Two-dimensional He⁺ at the focus of a parabola and in an electric field of 60: a moment bootstrap for the energy, and which identities to add

An electron moves in the xz plane at distance r from a nucleus of charge 2 fixed at the origin. An electric field of 60 is parallel to z. A hard wall confines it to r − z ≤ 0.4. E is the ground-state energy. In atomic units
  H = −∇²/2 + V, with V = 60z − 2/r.
A large variational calculation gives E ≈ 6.1452 (computed). The task is to prove a lower bound without a basis set.

The configurations are |z| ≤ r with r − z ≤ 0.4. The lowest state is unique and has no nodes, so it is a function of r and z. With Δ = ∇²,
  |∇r|² = 1, |∇z|² = 1, ∇r·∇z = z/r, Δr = 1/r, Δz = 0.

Let ψ be the lowest state, ⟨X⟩ the mean of X with weight |ψ|², and g = ∇ ln ψ. For any function f, ⟨f(H − E)⟩ = 0, which after integrating by parts reads
  ⟨f|g|²/2 + f(V − E) − Δf/4⟩ = 0.
For any vector field Y, integrating by parts gives
  ⟨Y·g + div Y/2⟩ = 0,
where div(h∇v) = ∇h·∇v + hΔv. Here Y and ∇f must stay bounded near the charges, have no jumps, and grow at most like a power, so that no boundary term is left. The bootstrap keeps a few of these identities, forgets that they come from a wave function, and allows any probability distribution of the configuration and of g that satisfies them. The bound is the lowest energy of any allowed distribution. An identity that this distribution already satisfies can't improve it alone. One that it violates may not either, if other distributions tie with it. To prove a bound, add the identities with multipliers, so that f and Y become sums. Completing the square in g gives
  ⟨f(V − E) − Δf/4 + div Y/2 − |Y|²/(2f)⟩ ≤ 0, provided that f ≥ 0.
So if the function in these brackets is nowhere negative with E₀ in place of E, then (E − E₀)⟨f⟩ ≥ 0, and E ≥ E₀. “Proved” means that this was verified rigorously for all configurations by Bernstein subdivision. Proved bounds are rounded down, and the gaps and their percentages come from the bounds and E as printed. Limits are for ε → 0⁺, and a vanishing probability can still add to a mean that is large there. The distributions are rounded, so they meet even the kept identities only to within about 3% of their terms.

Each round scans a list of 28 simple identities for single additions, taking each f with its matching Y. It also looks for groups, by adding all the identities up to some degree and, if they gain, dropping the least useful in turn. It sets aside additions that gain too little, are numerically doubtful, or would bring more than 6 new identities or 17 in all. Of the rest it keeps the one with the largest estimate of ln(old gap/new gap)/(n + 1), even if another has a better bound. Here n is the number of identities added, and the gap is to the computed E. Any other additions shown are picked afterwards, and only if their bounds are worse and don't nearly tie. The tests on the distributions also come afterwards, and play no part in the choice.

Start with (1) and (2):
  (1) f = 1: ⟨|g|²⟩/2 + 60⟨z⟩ − 2⟨1/r⟩ − E = 0.
  (2) Y = ∇r: ⟨∇r·g⟩ + ⟨1/r⟩/2 = 0.
With f = 1 and Y = 4∇r, E ≥ −20 is proved, which leaves a gap of 26 to the computed E.
The allowed distribution with the lowest energy is about this one (computed), which no wave function has:
  probability 1 at r = 0.2, z = −0.2 (at the wall, along −z), with g = −4∇r
  probability 6ε at r = 2ε, z = 0 (at the origin, at 90° to +z), with g = −4∇r

Round 1. Some of the candidate identities, tested on this distribution with E = −20:
  (3) f = r: ⟨r|g|²⟩/2 − ⟨1/r⟩/4 − 2 + 60⟨rz⟩ − E⟨r⟩ = 0.
    Here the left side is 1.60 − 2.00 − 2.00 − 2.40 + 4.00 ≈ −0.80.
  (4) Y = r∇r: ⟨r∇r·g⟩ + 1 = 0.
    Here the left side is −0.80 + 1.00 ≈ 0.20.
  (5) Y = ∇z: ⟨∇z·g⟩ = 0.
    Here the left side is 4.00.
  (6) f = z³: ⟨z³|g|²⟩/2 − 3⟨z⟩/2 − 2⟨z³/r⟩ + 60⟨z⁴⟩ − E⟨z³⟩ = 0.
    Here the left side is −0.064 + 0.300 + 0.080 + 0.096 − 0.160 ≈ 0.252.
  (7) Y = z³∇r: ⟨z³∇r·g⟩ + 2⟨z³/r⟩ = 0.
    Here the left side is 0.0320 − 0.0800 ≈ −0.0480.
  (8) f = r³: ⟨r³|g|²⟩/2 − 9⟨r⟩/4 − 2⟨r²⟩ + 60⟨r³z⟩ − E⟨r³⟩ = 0.
    Here the left side is 0.064 − 0.450 − 0.080 − 0.096 + 0.160 ≈ −0.402.
  (9) Y = r³∇r: ⟨r³∇r·g⟩ + 2⟨r²⟩ = 0.
    Here the left side is −0.0320 + 0.0800 ≈ 0.0480.
  (10) f = z: ⟨z|g|²⟩/2 + 60⟨z²⟩ − 2⟨z/r⟩ − E⟨z⟩ = 0.
    Here the left side is −1.60 + 2.40 + 2.00 − 4.00 ≈ −1.20.
  (11) Y = z∇r: ⟨z∇r·g⟩ + ⟨z/r⟩ = 0.
    Here the left side is 0.80 − 1.00 ≈ −0.20.
Adding identities to those kept so far would give (computed):
  (3) and (4): E ≥ −19.5
  (5): E ≥ −14.4
  (6) and (7): E ≥ −8.1
  (8) and (9): E ≥ −17.5
  (10) and (11): E ≥ −19.6
Keep (6) and (7). With f = 1 + 42z³ and Y = (4 + 30z³)∇r, E ≥ −8.2 is proved, which leaves a gap of 14.

Round 2. Some of the candidate identities:
  (12) Y = z∇z: ⟨z∇z·g⟩ + 1/2 = 0.
  (13) f = rz²: ⟨rz²|g|²⟩/2 − ⟨r⟩/2 − 5⟨z²/r⟩/4 − 2⟨z²⟩ + 60⟨rz³⟩ − E⟨rz²⟩ = 0.
  (14) Y = rz²∇r: ⟨rz²∇r·g⟩ + 2⟨z²⟩ = 0.
  (15) f = r²z: ⟨r²z|g|²⟩/2 − 2⟨z⟩ − 2⟨rz⟩ + 60⟨r²z²⟩ − E⟨r²z⟩ = 0.
  (16) Y = r²z∇r: ⟨r²z∇r·g⟩ + 2⟨rz⟩ = 0.
Adding identities to those kept so far would give (computed):
  (4), (12), (13), (14), (15) and (16): E ≥ 0.0
  (12): E ≥ −7.9
  (3) and (4): no gain (meaning under about 1% of what is left to gain)
Keep (4), (12), (13), (14), (15) and (16). Leaving one of them out would give, for example (computed):
  (4), (12), (13), (14) and (15) alone: E ≥ −1.9
  (4), (12), (13), (14) and (16) alone: E ≥ −4.5
With f = 1 + 40r²z − 60rz² + 23z³ and Y = (4 + 5.8r + 240r²z − 360rz² + 130z³)∇r + 5z∇z, E ≥ −0.2 is proved, which leaves a gap of 6.3.
One more round was tried, but did not end in a better proved bound.

With 10 identities, the gap is 24% of the first one.